Spin conditions in density-matrix bounds: BeGa, (5e, 8o)

The bond length is set to 2.41 Å. H is the Coulomb Hamiltonian of 5 electrons in the 8 natural orbitals of a CASSCF/def2-SVP solution, averaged equally over ²B₁ and ⁴B₁, with 15 inner orbitals (8 a₁, 1 a₂, 3 b₁, 3 b₂) kept full. This finite model is defined by its integrals in double precision, and its lower bounds say nothing about the continuum.

Orbitals (C2v labels; main atomic weights):
1 (a₁): σ; Ga 4s 78%, Be 2s 15%
2 (a₁): σ; Be 2s 56%, Ga 4p 27%
3 (b₁): π; Ga 4p 75%, Be 2p 24%
4 (a₁): σ; Ga 4p 45%, Be 2p 35%
5 (b₁): π*; Be 2p 73%, Ga 4p 24%
6 (b₂): π; Ga 4p 75%, Be 2p 19%
7 (a₁): σ*; Be 2p 52%, Ga 4p 24%, non-valence 11%
8 (b₂): π*; Be 2p 77%, Ga 4p 18%

The determinant Φ with occupations |22100000⟩ and unpaired spins up lies at −1937.5173 hartree. E is H's lowest doublet eigenvalue, in millihartree (mEh) from there, and −E will be called the correlation energy. How much does each way of imposing the spin tighten the lower bound, and can the bounds order the doublet and the quartet of this H?

Energy bounds are rounded outwards (lower ones down, upper ones up). The gaps and percentages that follow come from the printed numbers.

⟨H⟩ is linear in the one- and two-electron density matrices (the moments), so its minimum under conditions that every state obeys is a lower bound, here certified in interval arithmetic. The minimizing moments are called the optimum. With annihilators a, occupations n = a†a and their total N, ⟨B†B⟩ ≥ 0 for any linear combination B of monomials aa (D), a†a† (Q) or a†a (G). For aaa (T1) or a†aa (T2), the three-electron terms cancel in ⟨B†B + BB†⟩ ≥ 0. T2′ is ⟨B†B + CC†⟩ ≥ 0, where C is of type a†aa and B adds single annihilators to it.

Full CI (252 ²B₁ functions) gives a state Ψ with the leading weights |22100000⟩ 0.843, |20120000⟩ 0.058, |21011000⟩ 0.021, |11100101⟩ 0.012, |11110010⟩ 0.0081, |02100200⟩ 0.0079 and occupations 1.936, 1.772, 0.978, 0.158, 0.055, 0.047, 0.020, 0.033. Another doublet lies only about 14 mEh higher, so an optimum may resemble a mixture of states more than Ψ. Ψ proves E ≤ −76.546 and is numerically exact, so a lower bound's gap to that is its own slack. The lowest quartet (⁴B₁, led by |21110000⟩ 0.934, |12011000⟩ 0.014) is at most −33.839 and the lowest sextet (⁶A₂, led by |11110100⟩ 0.958, |11011001⟩ 0.018) is at most 120.4.

With only ⟨X(N − 5)⟩ = 0, for X = 1 or a†a, every spin is admitted. ⟨X(S_z − 1/2)⟩ = 0 admits every S ≥ 1/2. ⟨S²⟩ = 3/4 can also be put on spin-averaged moments. One can also fix ⟨S²⟩ together with any S_z of the doublet. In the top component, S_z = 1/2, which is Ψ's and has 3 ↑ and 2 ↓ electrons, ⟨S₋S₊⟩ = 3/4 − 1/2×3/2 = 0, so ⟨XS₊⟩ = 0 as well.

Lower bounds on E, with gaps over the correlation energy (– was not run):
imposed | moments | DQG | DQG+T1 | DQG+T1+T2′ | seconds | ⟨S²⟩ at DQG
no spin | 352 | −101.9 (33%) | −97.9 (28%) | −79.58 (4.0%) | 0.08/0.2/1.3 | 0.85
S², averaged | 352 | −101.7 (33%) | −97.8 (28%) | −78.97 (3.2%) | 0.08/0.2/1.3 | 0.75
S_z = 1/2 alone | 876 | −93.06 (22%) | −90.04 (18%) | – | 0.5/0.9 | 0.90
S², S_z = 1/2, S₊ | 876 | −92.16 (20%) | −89.21 (17%) | −77.437 (1.2%) | 0.5/0.8/6.5 | 0.75

The top component closes 38% of the averaged DQG gap. In a true doublet, the projection theorem gives that component's n↑, n↓ = n/2 ± 2/3 ⟨s·S⟩ for an orbital with occupation n and spin s. At the DQG optima (uncertified):
orbital | n↑, n↓ in Ψ | top component | averaged n | averaged ⟨s·S⟩ | implied n↑, n↓
1 | 0.971, 0.965 | 0.959, 0.945 | 1.897 | −0.003 | 0.947, 0.951
2 | 0.891, 0.881 | 0.892, 0.840 | 1.733 | 0.023 | 0.882, 0.851
3 | 0.968, 0.010 | 0.812, 0.026 | 0.782 | 0.596 | 0.788, −0.006
4 | 0.075, 0.083 | 0.198, 0.098 | 0.339 | 0.146 | 0.267, 0.072
5 | 0.042, 0.012 | 0.046, 0.021 | 0.070 | −0.022 | 0.020, 0.050
6 | 0.023, 0.023 | 0.056, 0.036 | 0.107 | 0.033 | 0.076, 0.032
7 | 0.011, 0.009 | 0.017, 0.012 | 0.030 | −0.012 | 0.007, 0.023
8 | 0.017, 0.017 | 0.021, 0.022 | 0.041 | −0.010 | 0.014, 0.027
No doublet has n₃↓ = −0.006.

With S_z = 1/2 alone, the DQG optimum breaks ⟨XS₊⟩ = 0 for X = a†₃↓a₃↑.
term of XS₊ | Ψ | that optimum
a†₁↑a†₃↓a₃↑a₁↓ | 0.000 | 0.000
a†₂↑a†₃↓a₃↑a₂↓ | −0.002 | 0.004
n₃↓ − n₃↑n₃↓ | 0.002 | 0.034
a†₃↓a†₄↑a₄↓a₃↑ | −0.001 | 0.022
a†₃↓a†₅↑a₅↓a₃↑ | 0.000 | −0.003
a†₃↓a†₆↑a₆↓a₃↑ | 0.000 | 0.011
a†₃↓a†₇↑a₇↓a₃↑ | 0.000 | 0.000
a†₃↓a†₈↑a₈↓a₃↑ | 0.000 | −0.001
sum | −0.001 (0 before rounding) | 0.067

Even in the top component, the DQG optimum violates T1, for example on orbitals 2 [σ], 3 [π], 4 [σ] and 5 [π*]. Take B₁ = a₅↑a₄↓a₄↑ and B₂ = a₄↑a₃↑a₂↓ (braces are anticommutators).
rounded mean of | Ψ | DQG
{B₁†, B₁} = n₄↑n₄↓n₅↑ + (1−n₄↑)(1−n₄↓)(1−n₅↑) = 1 − n₄↑ − n₄↓ − n₅↑ + n₄↑n₄↓ + n₄↑n₅↑ + n₄↓n₅↑ | 0.886 | 0.772
{B₂†, B₂} = n₂↓n₃↑n₄↑ + (1−n₂↓)(1−n₃↑)(1−n₄↑) | 0.021 | 0.009
{B₁†, B₂} = [n₄↑ + (1−n₄↑)]a†₄↓a†₅↑a₃↑a₂↓ = a†₄↓a†₅↑a₃↑a₂↓ | −0.112 | −0.108
In the last column the cross term's size exceeds the Cauchy–Schwarz limit √(0.772×0.009) = 0.083. For B = B₁ + 6B₂, ⟨B†B + BB†⟩ = 0.772 + 36×0.009 − 12×0.108 = −0.200, against 0.298 in Ψ. Alone, this 2×2 block gains next to nothing.

There too, the DQG optimum violates T2, for example on orbitals 1, 2 [σ]. For B = a†₁↓a₂↑a₁↑, {B†, B} = n₁↑(1−n₁↓)n₂↑ + (1−n₁↑)n₁↓(1−n₂↑) = n₁↓ − n₁↑n₁↓ + n₁↑n₂↑ − n₁↓n₂↑ has the mean 0.006 in Ψ, but −0.008 in that optimum. Alone, this inequality gives E ≥ −92.06, closing 0.6% of the gap.

With averaged moments, the DQG optimum violates T1, for example on orbitals 2 [σ], 3 [π] and 4 [σ]. Take B₁ = a₄↓a₃↑a₂↑ and B₂ = a₄↑a₃↓a₂↑.
rounded mean of | averaged Ψ | DQG
{B₁†, B₁} = n₂↑n₃↑n₄↓ + (1−n₂↑)(1−n₃↑)(1−n₄↓) = 1 − n₂↑ − n₃↑ − n₄↓ + n₂↑n₃↑ + n₂↑n₄↓ + n₃↑n₄↓ | 0.0286 | 0.0229
{B₂†, B₂} = n₂↑n₃↓n₄↑ + (1−n₂↑)(1−n₃↓)(1−n₄↑) | 0.0240 | 0.0101
{B₁†, B₂} = [n₂↑ + (1−n₂↑)]a†₃↑a†₄↓a₄↑a₃↓ = a†₃↑a†₄↓a₄↑a₃↓ | −0.0005 | 0.0182
In the last column the cross term's size exceeds the Cauchy–Schwarz limit √(0.0229×0.0101) = 0.0152. For B = B₁ − B₂, ⟨B†B + BB†⟩ = 0.0229 + 0.0101 − 2×0.0182 = −0.0034, against 0.0536 in the averaged Ψ.

The quartet is bounded with averaged moments and ⟨S²⟩ = 15/4. With the top component's bounds and the two trial energies, that encloses its height above the doublet.
conditions | quartet ≥ | at least | at most
DQG | −55.9 | −55.9 − (−76.546) = 20.646 | −33.839 − (−92.16) = 58.321
DQG+T1 | −50.95 | −50.95 − (−76.546) = 25.596 | −33.839 − (−89.21) = 55.371
DQG+T1+T2′ | −38.52 | −38.52 − (−76.546) = 38.026 | −33.839 − (−77.437) = 43.598
DQG proves that the doublet is the lower of the two in these orbitals, and the last rung pins the splitting to a width of 5.572, or 13% of the trial energies' difference.